Three charges in a plane: a moment bootstrap for the energy, and which identities to add

Particles 1, 2 and 3 move in the xy plane with masses 1, 0.25 and 1 and charges −1, −2 and 2, and their centre of mass is at rest. The distances of 1 and 2 from 3 are a and b, and from each other u. Throughout, ∇² stands for Σ∇ᵢ²/mᵢ and ∇f·∇g for Σ∇ᵢf·∇ᵢg/mᵢ, summed over the moving particles. E is the ground-state energy. In units with ħ = 1, in which the Coulomb energy of unit charges at unit distance is 1,
  H = −∇²/2 + V, with V = −2/a − 4/b + 2/u.
A large variational calculation gives E ≈ −6.9373 (computed), and the continuum starts at −6.4. The task is to prove a lower bound without a basis set.

The configurations are |a − b| ≤ u ≤ a + b. The cosines of the triangle's angles at 1, 2 and 3 are c₁ = (a² + u² − b²)/(2au), c₂ = (b² + u² − a²)/(2bu) and c = (a² + b² − u²)/(2ab). The lowest state is unique and has no nodes, so it is a function of a, b and u. With Δ = ∇²,
  |∇a|² = 2, |∇b|² = 5, |∇u|² = 5, ∇a·∇b = c, ∇a·∇u = c₁, ∇b·∇u = 4c₂, Δa = 2/a, Δb = 5/b, Δu = 5/u.

Let ψ be the lowest state, ⟨X⟩ the mean of X with weight |ψ|², and g = ∇ ln ψ. For any function f, ⟨f(H − E)⟩ = 0, which after integrating by parts reads
  ⟨f|g|²/2 + f(V − E) − Δf/4⟩ = 0.
For any vector field Y, integrating by parts gives
  ⟨Y·g + div Y/2⟩ = 0,
where div(h∇v) = ∇h·∇v + hΔv. Here Y and ∇f must stay bounded near the charges, have no jumps, and grow at most like a power, so that no boundary term is left. The bootstrap keeps a few of these identities, forgets that they come from a wave function, and allows any probability distribution of the configuration and of g that satisfies them. The bound is the lowest energy of any allowed distribution. An identity that this distribution already satisfies can't improve it alone. One that it violates may not either, if other distributions tie with it. To prove a bound, add the identities with multipliers, so that f and Y become sums, and κ multiplies the virial theorem, ⟨|g|²/2 − V′/2⟩ = 0, where V′ is the derivative of V with respect to a dilation, which multiplies each term by its degree in length. Completing the square in g gives
  ⟨f(V − E) − κV′/2 − Δf/4 + div Y/2 − |Y|²/(2(f + κ))⟩ ≤ 0, provided that f ≥ 0 and f + κ ≥ 0.
So if the function in these brackets is nowhere negative with E₀ in place of E, then (E − E₀)⟨f⟩ ≥ 0, and E ≥ E₀. “Proved” means that this was verified rigorously for all configurations by Bernstein subdivision. Proved bounds are rounded down, and the gaps and their percentages come from the bounds and E as printed. Limits are for ε → 0⁺, and a vanishing probability can still add to a mean that is large there. The distributions are rounded, so they meet even the kept identities only to within about 3% of their terms.

Each round scans a list of 29 simple identities for single additions, taking each f with its matching Y. It also looks for groups, by adding all the identities up to some degree and, if they gain, dropping the least useful in turn. It sets aside additions that gain too little, are numerically doubtful, or would bring more than 8 new identities or 20 in all. Of the rest it keeps the one with the largest estimate of ln(old gap/new gap)/(n + 1), even if another has a better bound. Here n is the number of identities added, and the gap is to the computed E. Any other additions shown are picked afterwards, and only if their bounds are worse and don't nearly tie. The tests on the distributions also come afterwards, and play no part in the choice.

Start with (1), (2) and (3):
  (1) f = 1: ⟨|g|²⟩/2 − 2⟨1/a⟩ − 4⟨1/b⟩ + 2⟨1/u⟩ − E = 0.
  (2) Y = ∇a: ⟨∇a·g⟩ + ⟨1/a⟩ = 0.
  (3) Y = ∇b: ⟨∇b·g⟩ + 5⟨1/b⟩/2 = 0.
With f = 1 and Y = 2∇a + 1.6∇b, E ≥ −13.6 is proved, which leaves a gap of 6.7 to the computed E.
The allowed distribution with the lowest energy is about this one (computed), which no wave function has:
  probability 1 at a = 1, b = 1/ε + 1, u = 1/ε (particle 2 far away, in line on the same side of 3), with g = −2∇a − 1.6∇b
  probability 4.6ε at a = ε, b = 1 + ε, u = 1 (particle 1 at 3, in line on the same side of 3), with g = −2∇a − 1.6∇b
  probability 4ε at a = 1 + ε, b = ε, u = 1 (particle 2 at 3, in line on the same side of 3), with g = −2∇a − 1.6∇b

Round 1. Some of the candidate identities, tested on this distribution with E = −13.6:
  (4) Y = ∇u: ⟨∇u·g⟩ + 5⟨1/u⟩/2 = 0.
    Here the left side is −4.40 + 0 ≈ −4.40.
  (5) Y = u∇u: ⟨u∇u·g⟩ + 5 = 0.
    Here the left side tends to −∞.
  (6) f = b: ⟨b|g|²⟩/2 − 5⟨1/b⟩/4 − 4 − 2⟨b/a⟩ + 2⟨b/u⟩ − E⟨b⟩ = 0.
    Here the left side tends to +∞.
  (7) Y = b∇a: ⟨b∇a·g⟩ + ⟨b/a⟩ + ⟨c⟩/2 = 0.
    Here the left side tends to −∞.
  (8) f = a: ⟨a|g|²⟩/2 − ⟨1/a⟩/2 − 2 − 4⟨a/b⟩ + 2⟨a/u⟩ − E⟨a⟩ = 0.
    Here the left side is 13.6 − 2.8 − 2.0 − 16.0 + 0 + 13.6 ≈ 6.4.
  (9) Y = a∇b: ⟨a∇b·g⟩ + 5⟨a/b⟩/2 + ⟨c⟩/2 = 0.
    Here the left side is −10.0 + 10.0 + 0.5 ≈ 0.5.
  (10) Y = b∇b: ⟨b∇b·g⟩ + 5 = 0.
    Here the left side tends to −∞.
  (11) The virial theorem, from ⟨[H, G]⟩ = 0 for the generator G of dilations: ⟨|g|²⟩/2 − ⟨1/a⟩ − 2⟨1/b⟩ + ⟨1/u⟩ = 0.
    Here the left side is 13.6 − 5.6 − 8.0 + 0 ≈ 0.0.
  (12) f = u: ⟨u|g|²⟩/2 − 5⟨1/u⟩/4 + 2 − 2⟨u/a⟩ − 4⟨u/b⟩ − E⟨u⟩ = 0.
    Here the left side tends to +∞.
  (13) Y = u∇a: ⟨u∇a·g⟩ + ⟨u/a⟩ + ⟨c₁⟩/2 = 0.
    Here the left side tends to −∞.
  (14) Y = u∇b: ⟨u∇b·g⟩ + 5⟨u/b⟩/2 + 2⟨c₂⟩ = 0.
    Here the left side tends to −∞.
Adding identities to those kept so far would give (computed):
  (4): no gain (meaning under about 1% of what is left to gain)
  (5), (6), (7), (8) and (9): E ≥ −9.1
  (6), (7) and (10): no gain
  (11): no gain
  (12), (13) and (14): no gain
Keep (5), (6), (7), (8) and (9). Leaving one of them out would give, for example (computed):
  (6), (7), (8) and (9) alone: E ≥ −9.6
With f = 1 + 1.06a + 0.85b and Y = (2.6 + 2.3b)∇a + (2.1 + 1.7a)∇b + 0.38u∇u, E ≥ −9.2 is proved, which leaves a gap of 2.3.
The allowed distribution with the lowest energy is about this one (computed), which no wave function has:
  probability 0.67 at a = 0.14, b = 0.69, u = 0.55 (in line on the same side of 3), with g = −2.41∇a − 1.35∇b − 0.12∇u
  probability 0.33 at a = 0.65, b = 0.12, u = 0.63 (75° apart as seen from 3), with g = −1.61∇a − 1.79∇b − 0.13∇u
  probability 0.26ε² at a = 1/ε², b = 1/ε, u = 1/ε² + 1/ε (both far away, in line on opposite sides of 3), with g = −1.6∇b − 0.36∇u
  probability 0.14ε² at a = 1/ε, b = 1/ε², u = 1/ε² + 1/ε (both far away, in line on opposite sides of 3), with g = −2.71∇a − 0.45∇u
  probability 0.06ε at a = 1/ε, b = 0.21, u = 1/ε + 0.21 (particle 1 far away, in line on opposite sides of 3), with g = −1.6∇b − 0.36∇u

Round 2. Some of the candidate identities, tested on this distribution with E = −9.2:
  (12) as above.
    Here the left side is 11.7 − 2.2 + 2.0 − 5.9 − 10.2 + 9.5 ≈ 4.9.
  (13) as above.
    Here the left side is −3.45 + 2.95 − 0.17 ≈ −0.67.
  (14) as above.
    Here the left side is −8.38 + 6.38 + 1.29 ≈ −0.71.
  (15) Y = a∇u: ⟨a∇u·g⟩ + 5⟨a/u⟩/2 + ⟨c₁⟩/2 = 0.
    Here the left side is −3.33 + 1.28 − 0.17 ≈ −2.22.
  (16) Y = a∇a: ⟨a∇a·g⟩ + 2 = 0.
    Here the left side is −0.99 + 2.00 ≈ 1.01.
  (11) as above.
    Here the left side is 13.2 − 5.3 − 7.4 + 1.7 ≈ 2.2.
Adding identities to those kept so far would give (computed):
  (16): E ≥ −8.72
  (15): E ≥ −8.83
  (11), (12), (13), (14) and (15): E ≥ −7.79
  (13): E ≥ −9.03
Keep (11), (12), (13), (14) and (15). Leaving one of them out would give, for example (computed):
  (12), (13), (14) and (15) alone: E ≥ −8.10
  (11), (12), (13) and (14) alone: E ≥ −8.03
With f = 1 + 8.27a + 4.5b + 6.1u, Y = (13.1 + 12b + 10u)∇a + (9.3 + 17a + 6u)∇b + (6.77u − 3a)∇u and κ = 6, E ≥ −7.83 is proved, which leaves a gap of 0.89.

Round 3. Some of the candidate identities:
  (17) f = a²: ⟨a²|g|²⟩/2 − 2 − 4⟨a²/b⟩ + 2⟨a²/u⟩ − 2⟨a⟩ − E⟨a²⟩ = 0.
  (18) Y = a²∇a: ⟨a²∇a·g⟩ + 3⟨a⟩ = 0.
  (19) Y = a²∇b: ⟨a²∇b·g⟩ + 5⟨a²/b⟩/2 + ⟨ac⟩ = 0.
Adding identities to those kept so far would give (computed):
  (10): E ≥ −7.78
  (17), (18) and (19): E ≥ −7.50
  (4): E ≥ −7.75
Keep (17), (18) and (19). With f = 1 + 2.1a + 1.62b + 3.2u + 0.93a², Y = (5.2 + 4.8b + 5u + 0.3a²)∇a + (4.01 + 6a + 2.8u + 1.5a²)∇b + (2.97u − 1.1a)∇u and κ = 2, E ≥ −7.52 is proved, which leaves a gap of 0.58.

Round 4. Some of the candidate identities:
  (20) f = u²: ⟨u²|g|²⟩/2 − 5 − 2⟨u²/a⟩ − 4⟨u²/b⟩ + 2⟨u⟩ − E⟨u²⟩ = 0.
  (21) Y = u²∇a: ⟨u²∇a·g⟩ + ⟨u²/a⟩ + ⟨uc₁⟩ = 0.
  (22) Y = u²∇b: ⟨u²∇b·g⟩ + 5⟨u²/b⟩/2 + 4⟨uc₂⟩ = 0.
Adding identities to those kept so far would give (computed):
  (10): E ≥ −7.38
  (20), (21) and (22): no gain
  (4): E ≥ −7.47
  (16): E ≥ −7.44
Keep (10). With f = 1 + 1.13a + 0.24b + 2.8u + a², Y = (4.15 + 2.4b + 3.7u + 0.4a²)∇a + (2.93 + 4a − 1.1b + 2.4u + 1.6a²)∇b + (2.1u − 0.54a)∇u and κ = 1.5, E ≥ −7.4 is proved, which leaves a gap of 0.46.
One more round was tried, but did not end in a better proved bound.

With 17 identities, the gap is 6.9% of the first one, and 86% of the binding energy.